Do the charges −1, −0.95 and 1.05 bind at masses 1, 1/4 and 1/4?

In the 3D continuum (ħ = 1), three particles with masses 1, 1/4 and 1/4 and charges −1, −0.95 and 1.05 have
H = p₁²/2 + 2p₂² + 2p₃² + 0.95/r₁₂ − 1.05/r₁₃ − 0.9975/r₂₃.
E is the bottom of the spectrum at zero total momentum, with no exchange symmetry imposed.

Final and intermediate bounds are rounded outwards (lower ones down, upper ones up), with their coefficients rounded in the safe direction. Percentages come from the printed numbers.

1. The threshold. The atom 13 has reduced mass 0.2 and energy −0.11025 and the atom 23 has reduced mass 1/8 and energy −0.062187890625, so binding means E < −0.11025. Far away, particle 2 feels −0.0475/r, which guarantees some binding but not how much.

2. One exponential. Any state's mean energy bounds E from above. Put r₁₂ = x + y, r₁₃ = x + z, r₂₃ = y + z, with volume r₁₂r₁₃r₂₃ dx dy dz. For the weight exp(−αx − βy − γz), let Π = αβγ. In units of 1/Π³, the overlap (the integral of 1) is 2(α + β + γ)(αβ + αγ + βγ) − 4Π, and the integral of 1/r₁₂ is 2α²β² + (α + β + γ)Π. By parts, ψ = e^(−F) has ⟨p²⟩ = ⟨∇²F⟩/2. Between two exponentials with exponents a, b and a′, b′ at a particle, its p² gives (a + b)(a′ + b′) − (ab′ + a′b)(1 − cos θ), with θ the angle there, and the integral of 1 − cos θ₁ is 4α²(β + γ). Take ψ = exp(−r₁₂/2 − 13r₁₃/2).
ψ² has (α, β, γ) = (14, 1, 13), Π = 182 and overlap 2·28·209 − 4·182 = 10976. 1/r₁₂ gives 2·14² + 5096 = 5488, 1/r₁₃ gives 2·182² + 5096 = 71344 and 1/r₂₃ gives 2·13² + 5096 = 5434.
Then p₁² gives (1/2)·5488 + (13/2)·71344 = 466480, p₂² gives (1/2)·5488 = 2744 and p₃² gives (13/2)·71344 = 463736. The kinetic energy is (1/2)·466480 + 2·2744 + 2·463736 = 1166200 and the net attraction is −0.95·5488 + 1.05·71344 + 0.9975·5434 = 75118.015.
Multiplying the exponents by λ gives ⟨H⟩ ≤ 106.25λ² − 6.84384λ. At λ ≈ 0.03221, E ≤ −6.84384²/(4·106.25) ≤ −0.11020. That is 0.045% above −0.11025.

3. Two exponentials. Take ψ = φ + χ/3, with φ = exp(−r₁₂ − 13r₁₃) and χ = exp(r₁₂ − 6r₁₃ − 8r₂₃).
φ² has (α, β, γ) = (28, 2, 26), Π = 1456 and overlap 2·56·836 − 4·1456 = 87808. 1/r₁₂ gives 2·56² + 81536 = 87808, 1/r₁₃ gives 2·728² + 81536 = 1141504 and 1/r₂₃ gives 2·52² + 81536 = 86944.
Then p₁² gives 87808 + 13·1141504 = 14927360, p₂² gives 87808 and p₃² gives 13·1141504 = 14839552. The kinetic energy is (1/2)·14927360 + 2·87808 + 2·14839552 = 37318400 and the net attraction is −0.95·87808 + 1.05·1141504 + 0.9975·86944 = 1201888.24.
φχ has (α, β, γ) = (19, 8, 27), Π = 4104 and overlap 2·54·881 − 4·4104 = 78732. 1/r₁₂ gives 2·152² + 221616 = 267824, 1/r₁₃ gives 2·513² + 221616 = 747954 and 1/r₂₃ gives 2·216² + 221616 = 314928. The three 1 − cos θ give 50540, 11776 and 78732.
Then p₁² gives 70·78732 + 7·50540 = 5865020, p₂² gives 7·78732 − 8·11776 = 456916 and p₃² gives 182·78732 − 104·78732 = 6141096. The kinetic energy is (1/2)·5865020 + 2·456916 + 2·6141096 = 16128534 and the net attraction is −0.95·267824 + 1.05·747954 + 0.9975·314928 = 845059.58.
χ² has (α, β, γ) = (10, 14, 28), Π = 3920 and overlap 2·52·812 − 4·3920 = 68768. 1/r₁₂ gives 2·140² + 203840 = 243040, 1/r₁₃ gives 2·280² + 203840 = 360640 and 1/r₂₃ gives 2·392² + 203840 = 511168.
Then p₁² gives −243040 + 6·360640 = 1920800, p₂² gives −243040 + 8·511168 = 3846304 and p₃² gives 6·360640 + 8·511168 = 6253184. The kinetic energy is (1/2)·1920800 + 2·3846304 + 2·6253184 = 21159376 and the net attraction is −0.95·243040 + 1.05·360640 + 0.9975·511168 = 657674.08.
Relative to φ², the other two have the weights (2/3)·(182/513)³ ≈ 0.02976945 and (1/9)·(13/35)³ ≈ 0.005693554. The sums are about 90543.3 for the norm, 37919000 for the kinetic energy and 1230790 for the attraction.
Multiplying the exponents by λ gives ⟨H⟩ ≤ 418.795λ² − 13.5933λ. At λ ≈ 0.01623, E ≤ −13.5933²/(4·418.795) ≤ −0.11030.

Result: E ≤ −0.11030. The system is bound by at least 0.11030 − 0.11025 = 0.00005, or about 0.045% of the atom's binding energy, which step 2's state missed. A large basis gives −0.11059 (uncertified), so the proof finds about 15% of the binding.
Step 3's state has ⟨1/r₁₂⟩ ≤ 0.0175, ⟨1/r₁₃⟩ ≈ 0.209 and ⟨1/r₂₃⟩ ≈ 0.0178. So it stays below −0.11025 while the coefficient of 1/r₁₂ is under 0.95 + 0.00005/0.0175 ≥ 0.9528.

Second case. Three particles with masses 1, 1/4 and 1/4 and charges −1, −1.05 and 1.05 have
H = p₁²/2 + 2p₂² + 2p₃² + 1.05/r₁₂ − 1.05/r₁₃ − 1.1025/r₂₃.

1. The threshold. The atom 13 has reduced mass 0.2 and energy −0.11025 and the atom 23 has reduced mass 1/8 and energy −0.075969140625, so binding means E < −0.11025. Far away, particle 2 feels −0.0525/r, which guarantees some binding but not how much.

2. One exponential. Take ψ = exp(−r₁₂/2 − 13r₁₃/2).
ψ² has (α, β, γ) = (14, 1, 13), Π = 182 and overlap 2·28·209 − 4·182 = 10976. 1/r₁₂ gives 2·14² + 5096 = 5488, 1/r₁₃ gives 2·182² + 5096 = 71344 and 1/r₂₃ gives 2·13² + 5096 = 5434.
Then p₁² gives (1/2)·5488 + (13/2)·71344 = 466480, p₂² gives (1/2)·5488 = 2744 and p₃² gives (13/2)·71344 = 463736. The kinetic energy is (1/2)·466480 + 2·2744 + 2·463736 = 1166200 and the net attraction is −1.05·5488 + 1.05·71344 + 1.1025·5434 = 75139.785.
Multiplying the exponents by λ gives ⟨H⟩ ≤ 106.25λ² − 6.84582λ. At λ ≈ 0.03222, E ≤ −6.84582²/(4·106.25) ≤ −0.11027. That is 0.018% below −0.11025.

3. Two exponentials. Take ψ = φ + χ/2, with φ = exp(−r₁₂ − 12r₁₃) and χ = exp(r₁₂ − 6r₁₃ − 9r₂₃).
φ² has (α, β, γ) = (26, 2, 24), Π = 1248 and overlap 2·52·724 − 4·1248 = 70304. 1/r₁₂ gives 2·52² + 64896 = 70304, 1/r₁₃ gives 2·624² + 64896 = 843648 and 1/r₂₃ gives 2·48² + 64896 = 69504.
Then p₁² gives 70304 + 12·843648 = 10194080, p₂² gives 70304 and p₃² gives 12·843648 = 10123776. The kinetic energy is (1/2)·10194080 + 2·70304 + 2·10123776 = 25485200 and the net attraction is −1.05·70304 + 1.05·843648 + 1.1025·69504 = 888639.36.
φχ has (α, β, γ) = (18, 9, 27), Π = 4374 and overlap 2·54·891 − 4·4374 = 78732. 1/r₁₂ gives 2·162² + 236196 = 288684, 1/r₁₃ gives 2·486² + 236196 = 708588 and 1/r₂₃ gives 2·243² + 236196 = 354294. The three 1 − cos θ give 46656, 14580 and 78732.
Then p₁² gives 65·78732 + 6·46656 = 5397516, p₂² gives 8·78732 − 9·14580 = 498636 and p₃² gives 180·78732 − 108·78732 = 5668704. The kinetic energy is (1/2)·5397516 + 2·498636 + 2·5668704 = 15033438 and the net attraction is −1.05·288684 + 1.05·708588 + 1.1025·354294 = 831508.335.
χ² has (α, β, γ) = (10, 16, 30), Π = 4800 and overlap 2·56·940 − 4·4800 = 86080. 1/r₁₂ gives 2·160² + 268800 = 320000, 1/r₁₃ gives 2·300² + 268800 = 448800 and 1/r₂₃ gives 2·480² + 268800 = 729600.
Then p₁² gives −320000 + 6·448800 = 2372800, p₂² gives −320000 + 9·729600 = 6246400 and p₃² gives 6·448800 + 9·729600 = 9259200. The kinetic energy is (1/2)·2372800 + 2·6246400 + 2·9259200 = 32197600 and the net attraction is −1.05·320000 + 1.05·448800 + 1.1025·729600 = 939624.
Relative to φ², the other two have the weights (208/729)³ ≈ 0.02322776 and (1/4)·(13/50)³ = 0.004394. The sums are about 72511.0 for the norm, 25975900 for the kinetic energy and 912082 for the attraction.
Multiplying the exponents by λ gives ⟨H⟩ ≤ 358.234λ² − 12.5785λ. At λ ≈ 0.01756, E ≤ −12.5785²/(4·358.234) ≤ −0.11041.

Result: E ≤ −0.11041. The system is bound by at least 0.11041 − 0.11025 = 0.00016, or about 0.15% of the atom's binding energy. A large basis gives −0.11082 (uncertified), so the proof finds about 28% of the binding.
Step 3's state has ⟨1/r₁₂⟩ ≤ 0.0190, ⟨1/r₁₃⟩ ≈ 0.209 and ⟨1/r₂₃⟩ ≈ 0.0196. So it stays below −0.11025 while the coefficient of 1/r₁₂ is under 1.05 + 0.00016/0.0190 ≥ 1.0584.